Testing seven moments of three qubits

X, Y, Z are Pauli matrices. Does any state have these means?
  (a) ⟨X₁⟩ = −0.4, ⟨Z₁⟩ = 0.5, ⟨Z₂⟩ = 0.4, ⟨Y₂Y₃⟩ = −0.5, ⟨Z₁Z₂⟩ = 0.1, ⟨X₁Y₂Y₃⟩ = 0.1, ⟨Y₁X₂Y₃⟩ = 0.5
  (b) ⟨X₁⟩ = −0.3, ⟨Z₁⟩ = 0.1, ⟨Z₂⟩ = −0.4, ⟨Y₂Y₃⟩ = 0.2, ⟨Z₁Z₂⟩ = −0.5, ⟨X₁Y₂Y₃⟩ = 0.1, ⟨Y₁X₂Y₃⟩ = 0.8
  (c) ⟨X₁⟩ = −0.4, ⟨Z₁⟩ = −0.9, ⟨Z₂⟩ = −0.8, ⟨Y₂Y₃⟩ = −0.2, ⟨Z₁Z₂⟩ = 0.8, ⟨X₁Y₂Y₃⟩ = 0.4, ⟨Y₁X₂Y₃⟩ = 0.6
  (d) ⟨X₁⟩ = −0.5, ⟨Z₁⟩ = 0.5, ⟨Z₂⟩ = 0.4, ⟨Y₂Y₃⟩ = 0.3, ⟨Z₁Z₂⟩ = 0, ⟨X₁Y₂Y₃⟩ = −0.3, ⟨Y₁X₂Y₃⟩ = 0.9

(a) For A = x₁ + x₂·X₁ + x₃·iY₁ + x₄·iY₁Z₂ + x₅·Y₂Y₃ with real x, every state has ⟨A†A⟩ = xᵀMx ≥ 0. Here Mᵢⱼ is the real part of ⟨Oᵢ†Oⱼ⟩, for the operators O in A:
  M₁₁ = 1; M₁₂ = ⟨X₁⟩; M₁₃ = 0; M₁₄ = 0; M₁₅ = ⟨Y₂Y₃⟩
  M₂₂ = 1; M₂₃ = −⟨Z₁⟩; M₂₄ = −⟨Z₁Z₂⟩; M₂₅ = ⟨X₁Y₂Y₃⟩
  M₃₃ = 1; M₃₄ = ⟨Z₂⟩; M₃₅ = 0
  M₄₄ = 1; M₄₅ = −⟨Y₁X₂Y₃⟩
  M₅₅ = 1
With the given numbers, M = [[1, −0.4, 0, 0, −0.5], [−0.4, 1, −0.5, −0.1, 0.1], [0, −0.5, 1, 0.4, 0], [0, −0.1, 0.4, 1, −0.5], [−0.5, 0.1, 0, −0.5, 1]]. No principal 2 × 2 minor is negative. Completing squares,
  10xᵀMx = (1/10)(10x₁ − 4x₂ − 5x₅)² + (1/10)(−5x₂ + 10x₃ + 4x₄)² + (1/30)(−2x₂ − 10x₄ + 15x₅)² + (1/1140)(5x₂ + 76x₄)² + (2183/380)x₂².

No square has a negative coefficient, which proves nothing by itself. But the means are those of |↑↑↑⟩ + 3|↑↑↓⟩ − 2|↑↓↑⟩ − |↑↓↓⟩ − 2|↓↑↑⟩ + |↓↓↑⟩ (with Z = 1 on ↑), of squared norm 20.

(b) With the given numbers, M = [[1, −0.3, 0, 0, 0.2], [−0.3, 1, −0.1, 0.5, 0.1], [0, −0.1, 1, −0.4, 0], [0, 0.5, −0.4, 1, −0.8], [0.2, 0.1, 0, −0.8, 1]]. Completing squares,
  10xᵀMx = (1/10)(10x₁ − 3x₂ + 2x₅)² + (4/15)(x₂ − 5x₄ + 6x₅)² + (1/10)(−x₂ + 10x₃ − 4x₄)² + (1/390)(89x₂ + 26x₄)² − (301/26)x₂².

The squared forms are independent, so a negative coefficient makes xᵀMx negative for some x, and no state has these means. For example, A = 1 + X₁ − iY₁ − 2iY₁Z₂ − 2Y₂Y₃ demands 11 + 2⟨X₁⟩ − 4⟨Y₂Y₃⟩ + 2⟨Z₁⟩ + 4⟨Z₁Z₂⟩ − 4⟨X₁Y₂Y₃⟩ + 4⟨Z₂⟩ − 8⟨Y₁X₂Y₃⟩ ≥ 0, but 11 + 2·(−0.3) − 4·0.2 + 2·0.1 + 4·(−0.5) − 4·0.1 + 4·(−0.4) − 8·0.8 = −0.6.

(c) With the given numbers, M = [[1, −0.4, 0, 0, −0.2], [−0.4, 1, 0.9, −0.8, 0.4], [0, 0.9, 1, −0.8, 0], [0, −0.8, −0.8, 1, −0.6], [−0.2, 0.4, 0, −0.6, 1]]. Completing squares,
  10xᵀMx = (2/5)(5x₁ − 2x₂ − x₅)² + (1/10)(9x₂ + 10x₃ − 8x₄)² + (1/30)(3x₂ − 8x₄ + 32x₅)² + (2/165)(11x₄ + 19x₅)² − (318/11)x₅².

No state has these means: A = X₁ − 2iY₁ − iY₁Z₂ − Y₂Y₃ demands 7 + 4⟨Z₁⟩ + 2⟨Z₁Z₂⟩ − 2⟨X₁Y₂Y₃⟩ + 4⟨Z₂⟩ − 2⟨Y₁X₂Y₃⟩ ≥ 0, but 7 + 4·(−0.9) + 2·0.8 − 2·0.4 + 4·(−0.8) − 2·0.6 = −0.2.

(d) With the given numbers, M = [[1, −0.5, 0, 0, 0.3], [−0.5, 1, −0.5, 0, −0.3], [0, −0.5, 1, 0.4, 0], [0, 0, 0.4, 1, −0.9], [0.3, −0.3, 0, −0.9, 1]]. Completing squares,
  10xᵀMx = (1/10)(10x₁ − 5x₂ + 3x₅)² + (1/10)(−5x₂ + 10x₃ + 4x₄)² + (1/20)(10x₂ + 4x₄ − 3x₅)² + (2/95)(19x₄ − 21x₅)² − (241/380)x₅².

No state has these means: A = 1 + iY₁ − 3iY₁Z₂ − 3Y₂Y₃ demands 20 − 6⟨Y₂Y₃⟩ − 6⟨Z₂⟩ − 18⟨Y₁X₂Y₃⟩ ≥ 0, but 20 − 6·0.3 − 6·0.4 − 18·0.9 = −0.4.